# A lower bound from local energies: 7 electrons in 6 orbitals of CH₂=CH···F···NHCH₃ with F 1.56 Å from C2 and 1.97 Å from N

The reacting complex CH₂=CH···F···NHCH₃, with F 1.56 Å from C2 and 1.97 Å from N, in a straight line. Bond lengths in Å: C2–C3 1.32. We keep 7 electrons in 6 atom-centred combinations of ROHF/6-31G orbitals of the doublet, and freeze the other 34. They are 1 = sp(F→C2), 2 = sp(C2→F), 3 = p(F), 4 = p(C2), 5 = p(C3), 6 = p(N). Only the Coulomb integrals (pp|qq) and the larger exchange integrals (pq|pq) are kept, and the mean field of the others is included in h. Off-diagonal elements of h that are smaller than 30 millihartree are dropped.

H = Σ h_pq E_pq + ½ Σ (pq|rs) (E_pq E_rs − δ_qr E_ps), where E_pq = a†_p↑ a_q↑ + a†_p↓ a_q↓. It is defined by these rounded integrals, in units of 5 millihartree, with h_pq = h_qp and (pq|rs) = (qp|rs) = (rs|pq). Any others are zero.
h11 = −795, h22 = −542, h33 = −734, h44 = −470, h55 = −352, h66 = −349, h12 = −66, h16 = 20, h34 = 8, h45 = −31
(11|11) = 211, (11|22) = 94, (11|33) = 171, (11|44) = 70, (11|55) = 44, (11|66) = 55, (22|22) = 145, (22|33) = 78, (22|44) = 117, (22|55) = 63, (22|66) = 34, (33|33) = 179, (33|44) = 62, (33|55) = 41, (33|66) = 56, (44|44) = 125, (44|55) = 66, (44|66) = 30, (55|55) = 122, (55|66) = 24, (66|66) = 136
(13|13) = 13, (24|24) = 10

Proved bounds are rounded outwards, and the gaps between them come from the printed numbers. Means, estimates and other approximate numbers below are rounded one at a time, so a list of them can miss its exact total in the last digit, and one that shows as zero may just be small. The bounds and gains that are used to compare choices come from unrounded coefficients, so a proof with rounded ones can differ from them. Choices that are combined are tuned again together, so their gains do not simply add.

The aim is to bound the lowest energy E with four up and three down electrons from below, using only a guess at the sizes of the ground state's amplitudes.

## A trial state

For an upper bound use a Gutzwiller state ψ. Start from the determinant with these molecular orbitals, given as unnormalized combinations of orbitals 1 to 6:
two electrons in each of (20, 13, 0, 0, 0, −4), (0, 0, 20, −1, 1, 0) and (0, 0, 0, 7, 10, 0)
one up electron in (1, 2, 0, 0, 0, 10)
Expand it in occupations of the original orbitals, and multiply each term by g_p for every doubly occupied p, with g = (0.85, 0.7, 0.95, 0.9, 0.45, 0.45).
Let z1 be the number of electrons in orbital 1 minus one, m1 its up electrons minus its down electrons, and so on. Summing exactly over the determinants of ψ gives, after rounding,
⟨z⟩ ≈ (0.37, −0.37, 0.99, 0.00, 0.01, 0.00)
⟨z²⟩ ≈ (0.48, 0.48, 0.99, 0.29, 0.29, 0.02)
The off-diagonal elements of h contribute −180.717 to its energy and the rest of H −2375.208, both rounded up, so E ≤ −2555.92.

## One square for each pair of determinants

Choose any positive number u_I for each determinant I. If H connects I and J by the element t, take the vector v = u_J |I⟩ ± u_I |J⟩, with the sign of t. The nonnegative operator |t| v v†/(u_I u_J) has that same element, and has |t| u_J/u_I and |t| u_I/u_J on its diagonal. Subtracting one of these for every such pair leaves a diagonal operator, with the values
e_I = H_II − Σ_J |H_IJ| u_J/u_I, summed over J ≠ I.
So E is at least the lowest of these local energies, which is Barta's inequality. The off-diagonal elements of H are the h_pq, for an electron that moves between p and q, and the exchange integrals (pq|pq), for two opposite spins that change places or a pair that moves. Measure the local energies from −2410, the lowest H_II, and write a determinant by what each orbital holds.

Taking every u = 1 gives Gershgorin's bound.

The lowest local energies are those of these determinants, and of any with the same sum:
|↓↑2↑↓↑⟩: 3 − 2·66 − 2·31 − 2·20 − 8 = −239
|202↑↓↑⟩: 5 − 2·66 − 2·31 − 20 − 8 = −217
|↓↑2↓↑↑⟩: 13 − 2·66 − 2·31 − 2·20 − 10 − 8 = −239
So E ≥ −2410 − 239 = −2649. The mean local energy, weighted by u², is about 43.84.
That mean is the energy of u itself when the signs are ignored, so no choice of u can give a bound above it.

## Improving the guess

Raising u for a determinant raises its own local energy and lowers its neighbours'. So u should grow where the local energy is lowest. Take u to be a product of factors g^f, like a Jastrow factor, where each f is a simple function of the occupations. These are the families to try:
- each orbital's charge: z1, z2, z3, z4, z5, z6
- Gutzwiller factors: z1², z2², z3², z4², z5², z6²
- each orbital's spin: m1, m2, m3, m4, m5, m6
- spins across the strong hops: m1 m2, m1 m6, m4 m5
- charges across the strong hops: z1 z2, z1 z6, z4 z5
- both ends of a strong hop charged: z1² z2², z1² z6², z4² z5²
- other pairs of charges: z1 z3, z1 z4, z2 z3, z2 z4, z2 z5, z3 z4
- other coupled spins: m1 m3, m2 m4, m3 m4
A family is promising if it accounts for much of the variation in the local energy. So each round shows the share of its variance, weighted by u², that a least-squares fit gains from the family. But the bound depends only on the lowest local energies, so a family helps only if it tells those determinants from their neighbours. The last column is the lowest local energy with that family added, when all the g are tuned to make it highest (computed, not proved). We take the best by that column, for up to four rounds. After each choice we tune the g with a preference for values near 1, round them, and then adjust them in steps of 0.01 to raise the bound. That preference, as well as the rounding, can leave the bound below the value in the table.

## Round 1

| family | share of the variance | lowest local energy |
| --- | --- | --- |
| each orbital's charge | 66% | −232.4 |
| Gutzwiller factors | 17% | −190.4 |
| each orbital's spin | 1% | −212.3 |
| spins across the strong hops | 7% | −200.1 |
| charges across the strong hops | 14% | −210.6 |
| both ends of a strong hop charged | 7% | −207.8 |
| other pairs of charges | 22% | −239.0 |
| other coupled spins | 0% | −239.0 |

Take Gutzwiller factors. Tuning, rounding and adjusting the g gives
u = 1.4^(z1²) · 0.67^(z2²) · 3.31^(z3²) · 1.09^(z4²) · 0.7^(z5²) · 0.35^(z6²)

The lowest local energies are those of these determinants, and of any with the same sum, where the ratios are shown rounded:
|202↑↓↑⟩: 5 − 132·1.0661 − 62·0.7630 − 20·0.2500 − 8·0.3293 ≈ −190.67
|20220↑⟩: 46 − 132·1.0661 − 62·1.3106 − 10·1.0000 − 20·0.2500 ≈ −190.98
|20↑↓2↑⟩: 61 − 132·1.0661 − 16·3.6079 − 31·1.5571 − 20·0.2500 ≈ −190.72
So E ≥ −2410 − 190.99 = −2600.99. The mean local energy, weighted by u², is about 16.54.

## Round 2

| family | share of the variance | lowest local energy |
| --- | --- | --- |
| each orbital's charge | 58% | −170.0 |
| each orbital's spin | 1% | −183.6 |
| spins across the strong hops | 5% | −182.5 |
| charges across the strong hops | 26% | −181.7 |
| both ends of a strong hop charged | 1% | −185.0 |
| other pairs of charges | 38% | −163.7 |
| other coupled spins | 0% | −189.9 |

Take other pairs of charges. Tuning, rounding and adjusting the g gives
u = 1.06^(z1²) · 0.72^(z2²) · 2.02^(z3²) · 0.78^(z4²) · 0.88^(z5²) · 0.31^(z6²) · 1.21^(z1 z3) · 1.11^(z1 z4) · 0.83^(z2 z3) · 0.73^(z2 z4) · 0.74^(z2 z5) · 0.92^(z3 z4)

The lowest local energies are those of these determinants, and of any with the same sum, where the ratios are shown rounded:
|↓↑2↑↓↑⟩: 3 − 66·1.1126 − 66·0.5235 − 31·0.7461 − 31·0.6315 − 20·0.3976 − 20·0.2716 − 8·0.3861 ≈ −164.16
|202↑↓↑⟩: 5 − 132·0.89878 − 31·0.71055 − 31·0.66307 − 20·0.24170 − 8·0.40275 ≈ −164.28
|20↑↓↑2⟩: 79 − 132·1.3103 − 31·0.7723 − 31·0.6100 − 8·1.7863 − 8·1.6420 ≈ −164.24
So E ≥ −2410 − 164.28 = −2574.28. The mean local energy, weighted by u², is about −12.51.

## Round 3

| family | share of the variance | lowest local energy |
| --- | --- | --- |
| each orbital's charge | 47% | −159.0 |
| each orbital's spin | 1% | −157.7 |
| spins across the strong hops | 6% | −157.1 |
| charges across the strong hops | 42% | −155.8 |
| both ends of a strong hop charged | 0% | −159.4 |
| other coupled spins | 0% | −163.3 |

Take charges across the strong hops. Tuning, rounding and adjusting the g gives
u = 0.89^(z1²) · 0.57^(z2²) · 3.05^(z3²) · 0.5^(z4²) · 0.45^(z5²) · 0.31^(z6²) · 1.19^(z1 z3) · 0.92^(z1 z4) · 0.77^(z2 z3) · 0.51^(z2 z4) · 0.6^(z2 z5) · 0.98^(z3 z4) · 0.68^(z1 z2) · 1.06^(z1 z6) · 0.35^(z4 z5)

The lowest local energies are those of these determinants, and of any with the same sum, where the ratios are shown rounded:
|↓↑2↑↓↑⟩: 3 − 66·1.1530 − 66·0.4827 − 31·0.6560 − 31·0.6300 − 20·0.3097 − 20·0.2187 − 8·0.1639 ≈ −156.70
|↓↑2↓↑↑⟩: 13 − 66·1.1530 − 66·0.4827 − 31·0.6560 − 31·0.6300 − 10·1.0000 − 20·0.3097 − 20·0.2187 − 8·0.1639 ≈ −156.70
|02202↑⟩: 207 − 132·1.91395 − 62·1.40845 − 13·0.88494 − 20·0.30637 − 16·0.19269 − 10·0.30112 ≈ −156.69
So E ≥ −2410 − 156.71 = −2566.71. The mean local energy, weighted by u², is about −75.69.

## Round 4

| family | share of the variance | lowest local energy |
| --- | --- | --- |
| each orbital's charge | 13% | −153.8 |
| each orbital's spin | 3% | −151.2 |
| spins across the strong hops | 21% | −150.8 |
| both ends of a strong hop charged | 0% | −155.0 |
| other coupled spins | 1% | −155.7 |

Take spins across the strong hops. Tuning, rounding and adjusting the g gives
u = 1.12^(z1²) · 0.73^(z2²) · 2.57^(z3²) · 0.74^(z4²) · 0.6^(z5²) · 0.4^(z6²) · 1.29^(z1 z3) · 0.9^(z1 z4) · 0.82^(z2 z3) · 0.54^(z2 z4) · 0.65^(z2 z5) · 0.98^(z3 z4) · 0.49^(z1 z2) · 1.2^(z1 z6) · 0.44^(z4 z5) · 0.45^(m1 m2) · 0.97^(m1 m6) · 0.64^(m4 m5)

The lowest local energies are those of these determinants, and of any with the same sum, where the ratios are shown rounded:
|↓↑2↑↓↑⟩: 3 − 66·1.1458 − 66·0.4630 − 31·0.6590 − 31·0.6329 − 20·0.2102 − 20·0.1263 − 8·0.1843 ≈ −151.43
|20↑2↓↑⟩: 25 − 66·0.8238 − 66·0.7751 − 8·5.1221 − 31·0.7484 − 20·0.1944 − 10·0.2964 ≈ −151.56
|20220↑⟩: 46 − 62·1.45848 − 66·0.80563 − 66·0.75801 − 20·0.15073 − 10·0.09510 ≈ −151.59
So E ≥ −2410 − 151.6 = −2561.6. The mean local energy, weighted by u², is about −111.09.

## Where the slack is

The bound is about 5.68 below the upper bound. In ψ the squares account for 1.92 of that, and local energies above the lowest for 3.75. Rounding accounts for the remaining 0.01. A perfect u would give about −2556.66 (computed, not proved), which is the lowest energy if every off-diagonal element of H is made negative. That is E itself, to these digits, so the fermions' signs cost nothing here.

## Result

So −2561.60 ≤ E ≤ −2555.92 is proved for this Hamiltonian. The window is 5.68 wide (about 28 millihartree). Diagonalizing in floating point gives E ≈ −2556.66, which isn't part of the proof.

# The same method for 7 electrons in 6 orbitals of CH₂=CH···F···NHCH₃ with F 1.74 Å from C2 and 1.69 Å from N

The reacting complex CH₂=CH···F···NHCH₃, with F 1.74 Å from C2 and 1.69 Å from N, in a straight line. Bond lengths in Å: C2–C3 1.32. We keep 7 electrons in 6 atom-centred combinations of ROHF/6-31G orbitals of the doublet, and freeze the other 34. They are 1 = p(F→C2), 2 = sp(C2→F), 3 = p(F), 4 = p(C2), 5 = p(C3), 6 = p(N). Only the Coulomb integrals (pp|qq) and the larger exchange integrals (pq|pq) are kept, and the mean field of the others is included in h. Off-diagonal elements of h that are smaller than 30 millihartree are dropped.

H = Σ h_pq E_pq + ½ Σ (pq|rs) (E_pq E_rs − δ_qr E_ps), where E_pq = a†_p↑ a_q↑ + a†_p↓ a_q↓. It is defined by these rounded integrals, in units of 5 millihartree, with h_pq = h_qp and (pq|rs) = (qp|rs) = (rs|pq). Any others are zero.
h11 = −756, h22 = −508, h33 = −731, h44 = −449, h55 = −343, h66 = −389, h12 = −44, h16 = 34, h34 = −7, h45 = −30
(11|11) = 196, (11|22) = 81, (11|33) = 168, (11|44) = 62, (11|55) = 40, (11|66) = 68, (22|22) = 137, (22|33) = 71, (22|44) = 114, (22|55) = 63, (22|66) = 37, (33|33) = 180, (33|44) = 57, (33|55) = 38, (33|66) = 67, (44|44) = 125, (44|55) = 66, (44|66) = 32, (55|55) = 122, (55|66) = 25, (66|66) = 138
(13|13) = 10, (24|24) = 9

The aim is to bound the lowest energy E with four up and three down electrons from below, using only a guess at the sizes of the ground state's amplitudes.

## A trial state

For an upper bound use a Gutzwiller state ψ. Start from the determinant with these molecular orbitals, given as unnormalized combinations of orbitals 1 to 6:
two electrons in each of (50, 33, 0, 0, 0, −30), (0, 0, 25, 1, −1, 0) and (0, 0, 1, 34, 50, 0)
one up electron in (9, 31, 0, 0, 0, 50)
Expand it in occupations of the original orbitals, and multiply each term by g_p for every doubly occupied p, with g = (0.9, 0.5, 0.95, 0.9, 0.45, 0.4).
Summing exactly over the determinants of ψ gives, after rounding,
⟨z⟩ ≈ (0.32, −0.29, 1.00, −0.02, 0.03, −0.03)
⟨z²⟩ ≈ (0.43, 0.38, 1.00, 0.29, 0.29, 0.11)
The off-diagonal elements of h contribute −151.62 to its energy and the rest of H −2316.41, both rounded up, so E ≤ −2468.03.

## One square for each pair of determinants

The off-diagonal elements of H are the h_pq, for an electron that moves between p and q, and the exchange integrals (pq|pq), for two opposite spins that change places or a pair that moves. Measure the local energies from −2356, the lowest H_II, and write a determinant by what each orbital holds.

Taking every u = 1 gives Gershgorin's bound.

The lowest local energies are those of these determinants, and of any with the same sum:
|↓↑2↑↓↑⟩: 0 − 2·44 − 2·34 − 2·30 − 7 = −223
|↓↑2↓↑↑⟩: 9 − 2·44 − 2·34 − 2·30 − 9 − 7 = −223
|↓↑202↑⟩: 53 − 2·44 − 2·34 − 2·30 − 2·7 = −177
So E ≥ −2356 − 223 = −2579. The mean local energy, weighted by u², is about 54.92.

## Improving the guess

Take u to be a product of factors g^f, like a Jastrow factor, where each f is a simple function of the occupations. These are the families to try:
- each orbital's charge: z1, z2, z3, z4, z5, z6
- Gutzwiller factors: z1², z2², z3², z4², z5², z6²
- each orbital's spin: m1, m2, m3, m4, m5, m6
- spins across the strong hops: m1 m2, m1 m6, m4 m5
- charges across the strong hops: z1 z2, z1 z6, z4 z5
- both ends of a strong hop charged: z1² z2², z1² z6², z4² z5²
- other pairs of charges: z1 z3, z1 z4, z2 z3, z2 z4, z2 z5, z3 z6
- other coupled spins: m1 m3, m2 m4, m3 m4
The last column is the lowest local energy with that family added, when all the g are tuned to make it highest (computed, not proved).

## Round 1

| family | share of the variance | lowest local energy |
| --- | --- | --- |
| each orbital's charge | 68% | −216.9 |
| Gutzwiller factors | 17% | −165.6 |
| each orbital's spin | 1% | −195.3 |
| spins across the strong hops | 6% | −162.2 |
| charges across the strong hops | 13% | −186.8 |
| both ends of a strong hop charged | 6% | −185.4 |
| other pairs of charges | 25% | −223.0 |
| other coupled spins | 0% | −223.0 |

Take spins across the strong hops. Tuning, rounding and adjusting the g gives
u = 0.97^(m1 m2) · 0.75^(m1 m6) · 0.73^(m4 m5)

The lowest local energies are those of these determinants, and of any with the same sum, where the ratios are shown rounded:
|↑↓2↓↑↑⟩: 0 − 88·1.2933 − 67·0.7300 ≈ −162.72
|↓↑2↑↓↑⟩: 0 − 156·0.7275 − 67·0.7300 ≈ −162.40
|2022↑0⟩: 58 − 88·1.03093 − 68·1.33333 − 39·1.00000 ≈ −162.39
So E ≥ −2356 − 162.73 = −2518.73. The mean local energy, weighted by u², is about 40.38.

## Round 2

| family | share of the variance | lowest local energy |
| --- | --- | --- |
| each orbital's charge | 68% | −141.2 |
| Gutzwiller factors | 11% | −144.9 |
| each orbital's spin | 1% | −155.3 |
| charges across the strong hops | 16% | −149.5 |
| both ends of a strong hop charged | 2% | −150.7 |
| other pairs of charges | 25% | −142.9 |
| other coupled spins | 0% | −161.3 |

Take each orbital's charge. Tuning, rounding and adjusting the g gives
u = 0.79^(m1 m2) · 0.76^(m1 m6) · 0.7^(m4 m5) · 0.7^(z2) · 2.35^(z3) · 0.84^(z4) · 0.78^(z5) · 0.96^(z6)

The lowest local energies are those of these determinants, and of any with the same sum, where the ratios are shown rounded:
|202↑↓↑⟩: 16 − 44·1.16589 − 34·0.96000 − 44·0.67342 − 30·0.75385 − 30·0.65000 − 7·0.25021 ≈ −141.44
|20↑2↓↑⟩: 34 − 44·1.166 − 34·0.960 − 44·0.673 − 7·3.997 − 30·0.929 − 9·0.694 ≈ −141.65
|↑↓202↑⟩: 53 − 60·1.5385 − 44·1.4850 − 44·0.7276 − 14·0.3574 ≈ −141.67
So E ≥ −2356 − 141.67 = −2497.67. The mean local energy, weighted by u², is about −46.39.

## Round 3

| family | share of the variance | lowest local energy |
| --- | --- | --- |
| Gutzwiller factors | 14% | −131.0 |
| each orbital's spin | 1% | −136.8 |
| charges across the strong hops | 23% | −133.0 |
| both ends of a strong hop charged | 4% | −135.7 |
| other pairs of charges | 16% | −130.6 |
| other coupled spins | 0% | −139.8 |

Take other pairs of charges. Tuning, rounding and adjusting the g gives
u = 0.71^(m1 m2) · 0.76^(m1 m6) · 0.66^(m4 m5) · 0.98^(z1) · 0.65^(z2) · 3.83^(z3) · 0.72^(z4) · 0.75^(z5) · 0.76^(z6) · 0.97^(z1 z3) · 1.15^(z1 z4) · 0.94^(z2 z3) · 0.85^(z2 z4) · 0.82^(z2 z5) · 0.88^(z3 z6)

The lowest local energies are those of these determinants, and of any with the same sum, where the ratios are shown rounded:
|↓↑2↑↓↑⟩: 0 − 44·0.83952 − 34·0.76696 − 30·0.68750 − 30·0.63360 − 44·0.34683 − 34·0.37964 − 7·0.12407 ≈ −131.69
|202↑↓↑⟩: 16 − 44·1.1912 − 44·0.6880 − 34·0.7036 − 30·0.7029 − 30·0.6197 − 7·0.1627 ≈ −131.42
|2↑2020⟩: 80 − 60·1.6727 − 34·1.4994 − 44·0.7131 − 34·0.7559 − 14·0.1961 ≈ −131.16
So E ≥ −2356 − 131.69 = −2487.69. The mean local energy, weighted by u², is about −60.18.

## Round 4

| family | share of the variance | lowest local energy |
| --- | --- | --- |
| Gutzwiller factors | 20% | −121.4 |
| each orbital's spin | 3% | −126.1 |
| charges across the strong hops | 28% | −125.5 |
| both ends of a strong hop charged | 2% | −126.4 |
| other coupled spins | 0% | −129.2 |

Take Gutzwiller factors. Tuning, rounding and adjusting the g gives
u = 0.59^(m1 m2) · 0.83^(m1 m6) · 0.74^(m4 m5) · 0.91^(z1) · 0.71^(z2) · 2.75^(z3) · 0.78^(z4) · 0.86^(z5) · 0.84^(z6) · 1.01^(z1 z3) · 0.96^(z1 z4) · 0.83^(z2 z3) · 0.55^(z2 z4) · 0.68^(z2 z5) · 0.93^(z3 z6) · 1.33^(z1²) · 0.88^(z2²) · 1.93^(z3²) · 1.01^(z4²) · 0.89^(z5²) · 0.58^(z6²)

The lowest local energies are those of these determinants, and of any with the same sum, where the ratios are shown rounded:
|↓↑2↑↓↑⟩: 0 − 44·0.8939 − 30·0.7334 − 30·0.6033 − 44·0.3675 − 34·0.4444 − 34·0.3211 − 7·0.1098 ≈ −122.40
|2↓↑↓↑↑⟩: 9 − 7·5.351 − 44·0.622 − 34·0.682 − 30·0.764 − 30·0.579 − 7·0.389 ≈ −122.03
|2↓↓↑↑↑⟩: 18 − 7·9.7709 − 44·0.6220 − 34·0.6823 − 9·1.8262 − 7·0.7102 ≈ −122.37
So E ≥ −2356 − 122.4 = −2478.4. The mean local energy, weighted by u², is about −42.21.

## Where the slack is

The bound is about 10.37 below the upper bound. In ψ the squares account for 3.27 of that, and local energies above the lowest for 7.10. A perfect u would give about −2468.87 (computed, not proved), which is the lowest energy if every off-diagonal element of H is made negative. The rest of the way to E is the price of ignoring the signs, which can't all be favourable around every loop of moves.

## Result

So −2478.40 ≤ E ≤ −2468.03 is proved for this Hamiltonian. The window is 10.37 wide (about 52 millihartree). Diagonalizing in floating point gives E ≈ −2468.86, which isn't part of the proof.

# The same method for 7 electrons in 6 orbitals of CH₂=CH···F···NHCH₃ with F 2.53 Å from C2 and 1.38 Å from N

The reacting complex CH₂=CH···F···NHCH₃, with F 2.53 Å from C2 and 1.38 Å from N, in a straight line. Bond lengths in Å: C2–C3 1.32. We keep 7 electrons in 6 atom-centred combinations of ROHF/6-31G orbitals of the doublet, and freeze the other 34. They are 1 = sp(F→N), 2 = sp(N→F), 3 = p(F), 4 = p(C2), 5 = p(C3), 6 = sp(C2). Only the Coulomb integrals (pp|qq) and the larger exchange integrals (pq|pq) are kept, and the mean field of the others is included in h. Off-diagonal elements of h that are smaller than 30 millihartree are dropped.

H = Σ h_pq E_pq + ½ Σ (pq|rs) (E_pq E_rs − δ_qr E_ps), where E_pq = a†_p↑ a_q↑ + a†_p↓ a_q↓. It is defined by these rounded integrals, in units of 5 millihartree, with h_pq = h_qp and (pq|rs) = (qp|rs) = (rs|pq). Any others are zero.
h11 = −759, h22 = −461, h33 = −701, h44 = −387, h55 = −315, h66 = −423, h12 = −83, h16 = 11, h45 = −30
(11|11) = 216, (11|22) = 103, (11|33) = 173, (11|44) = 39, (11|55) = 29, (11|66) = 47, (22|22) = 171, (22|33) = 84, (22|44) = 28, (22|55) = 23, (22|66) = 31, (33|33) = 181, (33|44) = 40, (33|55) = 30, (33|66) = 48, (44|44) = 123, (44|55) = 66, (44|66) = 107, (55|55) = 121, (55|66) = 61, (66|66) = 122
(13|13) = 14, (46|46) = 9

The aim is to bound the lowest energy E with four up and three down electrons from below, using only a guess at the sizes of the ground state's amplitudes.

## A trial state

For an upper bound use a Gutzwiller state ψ. Start from the determinant with these molecular orbitals, given as unnormalized combinations of orbitals 1 to 6:
two electrons in each of (20, 15, 0, 0, 0, −1), (0, 0, 1, 0, 0, 0) and (0, 0, 0, 19, 20, 0)
one up electron in (0, 1, 0, 0, 0, 20)
Expand it in occupations of the original orbitals, and multiply each term by g_p for every doubly occupied p, with g = (0.85, 0.7, 1, 0.65, 0.65, 0.85).
Summing exactly over the determinants of ψ gives, after rounding,
⟨z⟩ ≈ (0.28, −0.28, 1.00, −0.03, 0.03, 0.00)
⟨z²⟩ ≈ (0.44, 0.44, 1.00, 0.30, 0.30, 0.00)
The off-diagonal elements of h contribute −210.438 to its energy and the rest of H −2266.319, both rounded up, so E ≤ −2476.75.

## One square for each pair of determinants

The off-diagonal elements of H are the h_pq, for an electron that moves between p and q, and the exchange integrals (pq|pq), for two opposite spins that change places or a pair that moves. Measure the local energies from −2312, the lowest H_II, and write a determinant by what each orbital holds.

Taking every u = 1 gives Gershgorin's bound.

The lowest local energies are those of these determinants, and of any with the same sum:
|↓↑2↑↓↑⟩: 7 − 2·83 − 2·30 − 2·11 = −241
|↑↓2↑↓↑⟩: 7 − 2·83 − 2·30 = −219
|↓↑2↓↑↑⟩: 16 − 2·83 − 2·30 − 2·11 − 9 = −241
So E ≥ −2312 − 241 = −2553. The mean local energy, weighted by u², is about 59.37.

## Improving the guess

Take u to be a product of factors g^f, like a Jastrow factor, where each f is a simple function of the occupations. These are the families to try:
- each orbital's charge: z1, z2, z3, z4, z5, z6
- Gutzwiller factors: z1², z2², z3², z4², z5², z6²
- each orbital's spin: m1, m2, m3, m4, m5, m6
- spins across the strong hops: m1 m2, m4 m5
- charges across the strong hops: z1 z2, z4 z5
- both ends of a strong hop charged: z1² z2², z4² z5²
- other pairs of charges: z1 z3, z1 z6, z2 z3, z3 z6, z4 z6, z5 z6
- other coupled spins: m1 m3, m1 m6, m4 m6
The last column is the lowest local energy with that family added, when all the g are tuned to make it highest (computed, not proved).

## Round 1

| family | share of the variance | lowest local energy |
| --- | --- | --- |
| each orbital's charge | 55% | −241.0 |
| Gutzwiller factors | 15% | −199.6 |
| each orbital's spin | 1% | −221.8 |
| spins across the strong hops | 8% | −209.2 |
| charges across the strong hops | 15% | −210.3 |
| both ends of a strong hop charged | 5% | −210.3 |
| other pairs of charges | 26% | −233.2 |
| other coupled spins | 0% | −230.1 |

Take Gutzwiller factors. Tuning, rounding and adjusting the g gives
u = 1.14^(z1²) · 0.83^(z2²) · 1.11^(z4²) · 0.6^(z5²) · 0.37^(z6²)

The lowest local energies are those of these determinants, and of any with the same sum, where the ratios are shown rounded:
|202↑↓↑⟩: 19 − 166·1.05686 − 60·0.66600 − 11·0.32456 ≈ −199.97
|20202↑⟩: 69 − 166·1.05686 − 60·1.50150 − 11·0.32456 ≈ −200.10
|202↑20⟩: 83 − 166·1.0569 − 30·1.8500 − 22·2.3708 ≈ −200.10
So E ≥ −2312 − 200.1 = −2512.1. The mean local energy, weighted by u², is about 24.24.

## Round 2

| family | share of the variance | lowest local energy |
| --- | --- | --- |
| each orbital's charge | 46% | −177.7 |
| each orbital's spin | 1% | −195.4 |
| spins across the strong hops | 8% | −195.9 |
| charges across the strong hops | 34% | −196.1 |
| both ends of a strong hop charged | 1% | −195.6 |
| other pairs of charges | 19% | −176.2 |
| other coupled spins | 0% | −197.6 |

Take other pairs of charges. Tuning, rounding and adjusting the g gives
u = 1.06^(z1²) · 0.74^(z2²) · 0.74^(z4²) · 0.91^(z5²) · 0.26^(z6²) · 1.68^(z1 z3) · 0.97^(z1 z6) · 1.21^(z2 z3) · 1.65^(z3 z6) · 0.48^(z4 z6) · 0.8^(z5 z6)

The lowest local energies are those of these determinants, and of any with the same sum, where the ratios are shown rounded:
|↓↑2↑↓↑⟩: 7 − 83·1.08908 − 83·0.56495 − 60·0.67340 − 11·0.28929 − 11·0.27905 ≈ −176.94
|↓↑2↓↑↑⟩: 16 − 83·1.08908 − 83·0.56495 − 60·0.67340 − 9·1.00000 − 11·0.28929 − 11·0.27905 ≈ −176.94
|20202↑⟩: 69 − 166·0.9182 − 60·1.4850 − 11·0.4015 ≈ −176.94
So E ≥ −2312 − 176.95 = −2488.95. The mean local energy, weighted by u², is about −2.23.

## Round 3

| family | share of the variance | lowest local energy |
| --- | --- | --- |
| each orbital's charge | 45% | −171.2 |
| each orbital's spin | 1% | −171.5 |
| spins across the strong hops | 8% | −174.0 |
| charges across the strong hops | 52% | −173.6 |
| both ends of a strong hop charged | 0% | −173.0 |
| other coupled spins | 0% | −174.5 |

Take each orbital's charge. Tuning, rounding and adjusting the g gives
u = 0.87^(z1²) · 0.9^(z2²) · 0.88^(z4²) · 0.72^(z5²) · 0.17^(z6²) · 1.3^(z1 z3) · 0.86^(z1 z6) · 1.22^(z2 z3) · 1.02^(z3 z6) · 0.53^(z4 z6) · 0.64^(z5 z6) · 0.86^(z1) · 0.65^(z2) · 1.7^(z3) · 0.96^(z4) · 1.04^(z5) · 1.05^(z6)

The lowest local energies are those of these determinants, and of any with the same sum, where the ratios are shown rounded:
|↓↑2↑↓↑⟩: 7 − 83·1.1039 − 83·0.5554 − 30·0.6864 − 30·0.5849 − 11·0.1795 − 11·0.1647 ≈ −172.65
|↓↑2↓↑↑⟩: 16 − 83·1.1039 − 83·0.5554 − 30·0.6864 − 30·0.5849 − 9·1.0000 − 11·0.1795 − 11·0.1647 ≈ −172.65
|0220↑2⟩: 181 − 166·1.5485 − 22·3.2171 − 30·0.6254 − 9·0.5942 − 14·0.1222 ≈ −172.65
So E ≥ −2312 − 172.65 = −2484.65. The mean local energy, weighted by u², is about −30.73.

## Round 4

| family | share of the variance | lowest local energy |
| --- | --- | --- |
| each orbital's spin | 2% | −167.8 |
| spins across the strong hops | 15% | −170.1 |
| charges across the strong hops | 35% | −170.8 |
| both ends of a strong hop charged | 12% | −170.7 |
| other coupled spins | 1% | −170.3 |

Take each orbital's spin. Tuning, rounding and adjusting the g gives
u = 0.77^(z1²) · 1.02^(z2²) · 0.99^(z4²) · 0.65^(z5²) · 0.33^(z6²) · 1.39^(z1 z3) · 0.87^(z1 z6) · 1.22^(z2 z3) · 1.1^(z3 z6) · 0.54^(z4 z6) · 0.68^(z5 z6) · 0.86^(z1) · 0.69^(z2) · 1.7^(z3) · 0.91^(z4) · 0.98^(z5) · 1.11^(z6) · 0.79^(m1) · 0.8^(m2) · 0.97^(m4) · 0.9^(m5) · 1.78^(m6)

The lowest local energies are those of these determinants, and of any with the same sum, where the ratios are shown rounded:
|↑↓20↑2⟩: 17 − 83·0.9826 − 83·0.6438 − 11·2.7795 − 30·0.5218 − 9·0.5555 ≈ −169.22
|20202↑⟩: 69 − 83·0.90796 − 83·0.88540 − 30·1.55523 − 30·1.33887 − 11·0.24465 ≈ −169.36
|20↑022⟩: 112 − 83·1.1891 − 83·1.1595 − 30·1.2350 − 30·1.0632 − 9·1.9204 ≈ −169.16
So E ≥ −2312 − 169.37 = −2481.37. The mean local energy, weighted by u², is about −33.02.

## Where the slack is

The bound is about 4.62 below the upper bound. In ψ the squares account for 2.23 of that, and local energies above the lowest for 2.38. Rounding accounts for the remaining 0.01. A perfect u would give about −2477.82 (computed, not proved), which is the lowest energy if every off-diagonal element of H is made negative. That is E itself, to these digits, so the fermions' signs cost nothing here.

## Result

So −2481.37 ≤ E ≤ −2476.75 is proved for this Hamiltonian. The window is 4.62 wide (about 23 millihartree). Diagonalizing in floating point gives E ≈ −2477.82, which isn't part of the proof.